Squares of differential operators for a quartic dispersion

(a) On the line, with p = −i d/dx, let H = p⁴ + (1/2)p² + x⁴ + x². Enclose E₀, the infimum of ⟨H⟩.
(b) As in (a), with H = p⁴ + (1/2)p² + x⁴ + 4x².

Bounds are rounded outwards (lower ones down, upper ones up). Gaps and percentages come from the rounded numbers as printed.

(a) H is real, so take ψ real. Products are reduced by parts: ∫fψψ′ = −½∫f′ψ², ∫fψ′ψ″ = −½∫f′ψ′² and ∫fψψ″ = ∫(½f″ψ² − fψ′²).

The squares
  ‖ψ″ + (1/2)ψ‖² = ⟨p⁴ − p² + 1/4⟩
  ‖x²ψ − (1/4)ψ‖² = ⟨x⁴ − (1/2)x² + 1/16⟩
  (3/2)‖ψ′ + xψ‖² = ⟨(3/2)p² + (3/2)x² − 3/2⟩
add up to ⟨H − 19/16⟩, so E₀ ≥ 19/16 > 1.187.

Mixing xψ′ into the squares does better:
  ‖ψ″ + x²ψ + (7/5)xψ′ + (7/10)ψ‖² = ⟨p⁴ − (1/25)px²p − (14/5)p² + x⁴ − (14/5)x² + 151/100⟩
  (1/25)‖xψ′ + (1/2)ψ‖² = ⟨(1/25)px²p − 1/100⟩
  (33/10)‖ψ′ + (35/33)xψ‖² = ⟨(33/10)p² + (245/66)x² − 7/2⟩
  (29/330)‖xψ‖² = ⟨(29/330)x²⟩
These add up to ⟨H − 2⟩, so E₀ ≥ 2.

The state e^(−x²/2) has ⟨p⁴⟩ = 3/4, ⟨p²⟩ = 1/2, ⟨x⁴⟩ = 3/4 and ⟨x²⟩ = 1/2, so E₀ ≤ 3/4 + 1/4 + 3/4 + 1/2 = 9/4 = 2.25.

The state (1 − x²/8)e^(−3x²/8) has ⟨p⁴⟩ = 2115/2624, ⟨p²⟩ = 175/328, ⟨x⁴⟩ = 236/369 and ⟨x²⟩ = 58/123, so E₀ ≤ 2115/2624 + 175/656 + 236/369 + 58/123 = 51575/23616 < 2.184.

So 2.000 ≤ E₀ ≤ 2.184, a gap of 8.6% of the height above the least value of H's Weyl symbol (2.15). Numerically (uncertified) E₀ ≈ 2.1514. On the same scale the lower bounds 1.187 and 2.000 miss it by 45% and 7.0%, and the upper bounds 2.250 and 2.184 by 4.6% and 1.5%.

(b) The squares
  ‖ψ″ + (3/4)ψ‖² = ⟨p⁴ − (3/2)p² + 9/16⟩
  ‖x²ψ − (1/4)ψ‖² = ⟨x⁴ − (1/2)x² + 1/16⟩
  2‖ψ′ + (3/2)xψ‖² = ⟨2p² + (9/2)x² − 3⟩
add up to ⟨H − 19/8⟩, so E₀ ≥ 19/8 = 2.375.

Mixing xψ′ into the squares does better:
  ‖ψ″ + x²ψ + (7/5)xψ′ + ψ‖² = ⟨p⁴ − (1/25)px²p − (17/5)p² + x⁴ − (11/5)x² + 8/5⟩
  (1/25)‖xψ′‖² = ⟨(1/25)px²p⟩
  (39/10)‖ψ′ + (49/39)xψ‖² = ⟨(39/10)p² + (2401/390)x² − 49/10⟩
  (17/390)‖xψ‖² = ⟨(17/390)x²⟩
These add up to ⟨H − 33/10⟩, so E₀ ≥ 33/10 = 3.3.

The state e^(−2x²/3) has ⟨p⁴⟩ = 4/3, ⟨p²⟩ = 2/3, ⟨x⁴⟩ = 27/64 and ⟨x²⟩ = 3/8, so E₀ ≤ 4/3 + 1/3 + 27/64 + 3/2 = 689/192 < 3.589.

The state (1 − x²/6)e^(−5x²/12) has ⟨p⁴⟩ = 4475/3984, ⟨p²⟩ = 635/996, ⟨x⁴⟩ = 189/415 and ⟨x²⟩ = 33/83, so E₀ ≤ 4475/3984 + 635/1992 + 189/415 + 132/83 = 23159/6640 < 3.488.

So 3.300 ≤ E₀ ≤ 3.488, a gap of 5.4% of the height above the least value of H's Weyl symbol (3.47). Numerically (uncertified) E₀ ≈ 3.4703. On the same scale the lower bounds 2.375 and 3.300 miss it by 32% and 4.9%, and the upper bounds 3.589 and 3.488 by 3.4% and 0.51%.